From density inequalities to an energy bound: Au⁶⁶⁺

Au⁶⁶⁺ (aluminium-like gold) has 13 electrons and a fixed nucleus, with H = Σᵢ(−½∇ᵢ² − 79/rᵢ) + W (continuum, nonrelativistic, atomic units), where W sums 1/rᵢⱼ over 78 pairs. A state with density ρ has kinetic energy T ≥ K∫ρ^(5/3) with K = 2.235 (Lieb–Thirring, with Frank, Hundertmark, Jex and Nam's constant), and ⟨W⟩ ≥ D(ρ) − C∫ρ^(4/3) with C = 1.68 (Lieb–Oxford), where D is the Hartree energy. Use them to bound Au⁶⁶⁺'s lowest energy E.

Bounds are rounded outwards (lower ones down, upper ones up). Gaps and percentages come from the printed numbers.

The Hartree–Fock determinant [Ne] 3s² 3p ²P° gives E ≤ −12629. It has T = 12629 against K∫ρ^(5/3) = 9168, and a repulsion 146 below its Hartree energy against the allowance C∫ρ^(4/3) = 307 (ρ spherically averaged). So Lieb–Thirring gives away 3461, or 27% of T, and Lieb–Oxford 161.

Without W, Lieb–Thirring gives E ≥ −1.471 × 79² × 13^(1/3) ≥ −21587, where the exact shells give −79²(2/2 + 8/8 + 3/18) ≥ −13523. To keep W, use D(ρ) ≥ ∫Vρ − D(σ), which drops D(ρ − σ) ≥ 0. Here σ is a sum of Gaussians of charges q and radii a, with the potential V = Σq erf(r/a)/r. Then E ≥ 13μ − D(σ) + ∫min[Kρ^(5/3) − Cρ^(4/3) − (79/r − V + μ)ρ], minimized over ρ at each point. With (q, a) = (0.12, 0.0017), (0.75, 0.0078), (2.9, 0.024), (9.2, 0.063) and μ = −430, E ≥ −20559. That is still 7036 below the bare shells.

Instead, apply Lieb–Thirring only to a share ε of T, just to tame the concave term, and keep the rest exact. As f(ρ) = εKρ^(5/3) − Cρ^(4/3) ≥ −C²ρ/(4εK), that costs about εT + 13C²/(4εK) = 12629ε + 4.10/ε, which suggests ε ≈ 0.018. The full bound is best at ε = 0.018, which leaves 13 electrons in h = −0.491∇² − 79/r + V − C²/(0.072K), a shift of about 17.5. Then (q, a) = (1.4, 0.012), (7, 0.051), (4.6, 0.14) gives D(σ) ≤ 1015.4 (the unrounded sum of self-energies near 65.2, 383, 60.3 and cross terms near 211, 51.7, 244) and, per electron, the lower bounds 1s² −2932.0, 2s² −662.4, 2p⁶ −646.7, 3s² −287.7, 3p −282.0, so E ≥ −11926.4 − 1015.4 ≥ −12942.

A better line under f is a tangent to its convex envelope g, taken at the local value of σ: f(ρ) ≥ g(σ) + g′(σ)(ρ − σ). For ε = 0.023, g = f above ρ = (C/(2εK))³ = 4363, where the determinant has about 3.8 electrons. Now h = −0.4885∇² − 79/r + V + g′(σ), with (q, a) = (0.16, 0.0057), (1.3, 0.013), (7.2, 0.052), (4.4, 0.14). The tables give its terms at a few radii (adding V's parts as rounded), and then its filled levels beside the unscreened ones.

r | σ | V | g′(σ)
0.01 | 75100 | 16 + 94 + 154 + 35 = 299 | 58.0
0.02 | 18200 | 8 + 63 + 149 + 35 = 255 | 0.358
0.05 | 3900 | 3 + 26 + 119 + 34 = 182 | −13.7
0.1 | 401 | 2 + 13 + 72 + 30 = 117 | −13.7
0.2 | 37.4 | 0.8 + 6.5 + 36.0 + 21.0 = 64.3 | −13.7
0.5 | under 0.001 | 0.3 + 2.6 + 14.4 + 8.8 = 26.1 | −13.7

subshell | electrons | −79²/(1.954n²) | determinant's orbital energy | level ≥
1s | 2 | −3194 | −2914 | −2897.9
2s | 2 | −798 | −652 | −656.8
2p | 6 | −798 | −636 | −643.6
3s | 2 | −355 | −272 | −283.7
3p | 1 | −355 | −267 | −278.7

With D(σ) ≤ 1035.9 (the unrounded sum of self-energies near 1.79, 51.9, 398, 55.2 and cross terms near 16.5, 24.8, 5.67, 197, 45.9, 239) and ∫[σg′(σ) − g(σ)] ≤ 56.1, E ≥ −11817.1 − 1035.9 − 56.1 ≥ −12910. Other shares, with σ refitted, give:

ε | constant shift: E ≥ | tangent: E ≥ | gain
0.006 | −13244 | −13244 | none
0.01 | −13021 | −13019 | 2
0.05 | −13224 | −12977 | 247
0.09 | −13765 | −13120 | 645

Evaluating each step in the determinant splits the gap (uncertified):

step | constant, ε = 0.018 | tangent, ε = 0.023
Lieb–Oxford | 161.0 | 161.0
Lieb–Thirring on εT | 62.3 | 79.6
replacing f by a line | 86.0 | 36.8
D(ρ − σ) | 0.2 | 0.2
the rest (orbital relaxation, mesh and rounding) | 3.5 | 3.4

The pointwise, constant and tangent bounds miss the determinant by 63%, 2.5% and 2.2% of its energy. In the last, Lieb–Oxford causes 57% of the gap. The bound −12910 closes 69% of the bare shells' gap. Onsager's smearing, which needs no share of T, gives the best bound, E ≥ −12757. The pointwise, constant and tangent bounds took 0.6, 0.7 and 4 seconds, but the constant one started from the σ of Onsager's bound, which took 2.